Five strictly correlated electrons in an exponential dot with a dome-shaped core

In the continuous plane, five electrons have a density ρ that is the sum of a part ∝ √(1 − r²/4) for r < 2, holding 2, and a part ∝ exp(−2r/3), holding 3. Pairs at distance d repel with w = 1/d. V is the least mean repulsion of any plan, a joint distribution of the 5 positions with density ρ.

Bounds on V are rounded outwards (lower ones down, upper ones up), and percentages come from the printed numbers unless stated otherwise.

A first bound uses only ∫r²ρ = 2·1.6 + 3·13.5 = 43.7. As Σ_{i<j} d² = 5Σ|r_i|² − |Σr_i|², the mean d² of the 10 pairs is at most (1/2)·43.7 = 21.85, and since w is falling and convex in d², V is at least 10 times w at that d²: V ≥ 2.13.

Upper bounds. The mean number N(r) within r is 1, 2, … at r = 0.931, 1.40, 1.89, 3.43. Cut ρ into 2000 thin annuli of equal weight, deal them into 400 equally likely configurations, optimize each one's angles and rotate it at random. Placing electrons at N(r) = t, 1 + t, 2 + t, … for 0 < t < 1 gives V ≤ 3.4143, the zigzag t, 2 − t, 2 + t, 4 − t, 4 + t gives 3.3601, and annealing the deal gives 3.3531 (3 s).

Lower bounds. Suppose w ≥ g = u(r) + u(r′) + Σ_{l≤L} K_l(r, r′) cos lθ at all radii and mutual angles θ, where each kernel K_l is positive semidefinite. Summed over all pairs and self-pairs, its term is a sum of squared multipole moments, which average at least those of ρ (zero for l > 0). So V ≥ 4∫ρu + ½∬ρρK₀ − ½Σ∫ρK_l(r, r). A semidefinite program finds g in 18 radial splines, and interval arithmetic checks it everywhere, lowering it slightly where needed. Gaps to the best plan are relative to its repulsion:
L | unknowns | V ≥ | gap | time | g at r = r′ = 1.6
0 | 171 | 2.8199 | 16% | 4 s | 0.312
1 | 342 | 3.2916 | 1.8% | 5 s | 0.432 + 0.149 cos θ
2 | 513 | 3.3416 | 0.34% | 6 s | 0.481 + 0.208 cos θ + 0.040 cos 2θ
3 | 684 | no gain | 0.34% | 8 s | 0.481 + 0.208 cos θ + 0.040 cos 2θ
4 | 855 | 3.3419 | 0.33% | 12 s | 0.481 + 0.208 cos θ + 0.040 cos 2θ
Terms of g under 0.0005 in size are left out.

So 3.3419 ≤ V ≤ 3.3531. What follows is uncertified. In the best plan, multipole fluctuations account for 7% of the unrounded gap (l = 0), 16% (l = 1), 7% (l = 2), 3% (l = 3) and 2% (l = 4). The rest is any other l, w − g on the plan's pairs, and discretization.

The bound's derivative approximates the Kantorovich potential v = δV/δρ; a trap −v would balance the repulsion. The last three columns are averages over the best plan, for an electron at r and for the count within r:
r | N(r) | ρ | v − v(6.6) | r² × outward force | distance to nearest neighbour | count's variance
0.39 | 0.20 | 0.40 | 1.76 | 0.05 | 1.8 | 0.16
0.7 | 0.60 | 0.36 | 1.64 | 0.22 | 1.8 | 0.24
0.97 | 1.07 | 0.32 | 1.51 | 0.49 | 1.8 | 0.07
1.2 | 1.55 | 0.29 | 1.38 | 0.79 | 1.8 | 0.33
1.4 | 1.99 | 0.25 | 1.27 | 1.07 | 1.8 | 0.48
1.6 | 2.43 | 0.22 | 1.17 | 1.34 | 1.8 | 0.38
1.9 | 3.02 | 0.13 | 1.01 | 1.75 | 1.9 | 0.02
2.4 | 3.43 | 0.043 | 0.801 | 2.24 | 2.3 | 0.24
3.3 | 3.94 | 0.024 | 0.507 | 2.89 | 3.0 | 0.18
4.5 | 4.40 | 0.011 | 0.254 | 3.38 | 4.1 | 0.24
6.6 | 4.80 | 0.0026 | 0 | 3.75 | 6.0 | 0.16

How closely the rounded series for g follow w at r = r′ = 1.6 (rounded and not yet lowered, they can slightly exceed it):
θ | w | L = 1 | L = 2 | L = 4
15° | 2.394 | 0.576 | 0.717 | 0.717
30° | 1.207 | 0.561 | 0.681 | 0.681
45° | 0.817 | 0.537 | 0.628 | 0.628
60° | 0.625 | 0.507 | 0.565 | 0.565
75° | 0.513 | 0.471 | 0.500 | 0.500
90° | 0.442 | 0.432 | 0.441 | 0.441
105° | 0.394 | 0.393 | 0.393 | 0.393
120° | 0.361 | 0.358 | 0.357 | 0.357
150° | 0.324 | 0.303 | 0.321 | 0.321
180° | 0.312 | 0.283 | 0.313 | 0.313

Each program's dual is a relaxed pair distribution. In any plan 5 + 2⟨Σ_{i<j} cos lθ⟩ is a mean square, but these distributions need to keep it nonnegative only for l ≤ L:
l | L = 1 | L = 2 | L = 4 | plan
1 | 0.5 | 0.5 | 0.5 | 0.8
2 | −8 | 1.7 | 1.6 | 0.8
3 | 14 | 4 | 4 | 0.8
4 | 8 | 12 | 12 | 12
5 | −1.6 | 0.1 | −0.6 | 2.7
6 | 8 | 10 | 7 | 6

Some of the plan's configurations, as radii and angles from the outermost, with their repulsion before rounding:
4.0 at 0°, 1.9 at 86°, 1.9 at 274°, 1.6 at 180°, 0.28 at 1°: repulsion 3.55
5.0 at 0°, 2.2 at 95°, 1.7 at 279°, 1.3 at 185°, 0.49 at 18°: repulsion 3.41
4.7 at 0°, 2.8 at 109°, 1.5 at 287°, 1.2 at 189°, 0.64 at 40°: repulsion 3.38
5.8 at 0°, 2.6 at 115°, 1.5 at 292°, 1.1 at 193°, 0.76 at 40°: repulsion 3.28
4.1 at 0°, 3.8 at 130°, 1.2 at 298°, 1.1 at 194°, 0.88 at 64°: repulsion 3.30